Inner projections for two electrons on a 3-sphere

Two electrons on the surface of a 3-sphere in ℝ⁴ have H = −½(∇₁² + ∇₂²) + V, with V = 3/r along the chord r, for unit radius. For a radius of 3 bohr the energy is E/9 hartree. E is the third level of symmetry ¹P°, whose states are functions of r times z₁ + z₂.

Bounds are rounded outwards (lower ones down, upper ones up). Gaps come from the printed numbers.

Write the state as f(r) times the free state with orbital momenta 0 and 1. On f, H = 3/2 + K + V, and means ⟨…⟩ have the weight r²(4 − r²)^(3/2) on [0, 2]. Here Krᵏ = ¼k(k + 6) rᵏ − k(k + 1) rᵏ⁻², so Kr = −2/r + (7/4)r, Kr² = −6 + 4r², Kr³ = −12r + (27/4)r³ and Kr⁴ = −20r² + 10r⁴. Its levels are 0, 4, 10, 18, 28, … ⟨Krᵏ⟩ = 0 and ⟨r⟩ = μ = (128/35)/π ≈ 1.164105 give ⟨r⁻¹⟩ = (7/8)μ, ⟨r²⟩ = 3/2, ⟨r³⟩ = (16/9)μ, ⟨r⁴⟩ = 3, ⟨r⁵⟩ = (128/33)μ, ⟨r⁶⟩ = 7, ⟨r⁷⟩ = (4096/429)μ, ⟨r⁸⟩ = 18 and ⟨r⁹⟩ = (32768/1287)μ.

Schwarz's inequality gives V ≥ |g⟩⟨g|/⟨g²/V⟩ for any g. Choosing g = (K − ε)f makes this weaker repulsion solvable: it lifts as many of K's levels above ε as the quadratic form G = ⟨fg⟩ + ⟨g²/V⟩ has negative directions. Try f = 1 − (5/3)r² + (1/2)r⁴, with Kf = 10 − (50/3)r² + 5r⁴ and 1/V = r/3:
⟨f²⟩ = ⟨1 − (10/3)r² + (34/9)r⁴ − (5/3)r⁶ + (1/4)r⁸⟩ = 1 − 5 + 34/3 − 35/3 + 9/2 = 1/6
⟨rf²⟩ = ⟨r − (10/3)r³ + (34/9)r⁵ − (5/3)r⁷ + (1/4)r⁹⟩ = μ − (160/27)μ + (4352/297)μ − (20480/1287)μ + (8192/1287)μ = (7/39)μ.
So G ≈ 0.069647(ε − 10)² − 0.16667(ε − 10), negative from 10.000 to 12.393. Hence E − 3/2 ≥ 12.393.

At ε = 13.582, one of three levels must be lifted:
f = 1 + 0.5869r + 0.97183r² − 4.8588r³ + 2.3235r⁴
g ≈ −1.1738/r − 19.413 + 51.3614r − 55.7821r² + 33.1953r³ − 8.32278r⁴ (used unrounded)
⟨fg⟩ ≈ −1.638947
⟨g²/V⟩ ≈ 1.638929.
G ≈ −0.000018 < 0, so E − 3/2 ≥ 13.582. Bazley's projection on 3, 4, 8, 16 and 32 of K's eigenfunctions gives 12.991, 13.353, 13.552, 13.591 and 13.6014.

Building f from the first n of 1, r, r², …, with Rayleigh–Ritz in the same, encloses E − 3/2. Gaps are relative to V's shift of this level, about 3.60.
n | lower | upper | gap | time
6 | 13.60465904 | 13.60465937 | 9.2×10⁻⁶% | 20 ms
8 | 13.60465933471 | 13.60465933473 | 5.6×10⁻¹⁰% | 30 ms
So 15.10465933471 ≤ E ≤ 15.10465933473.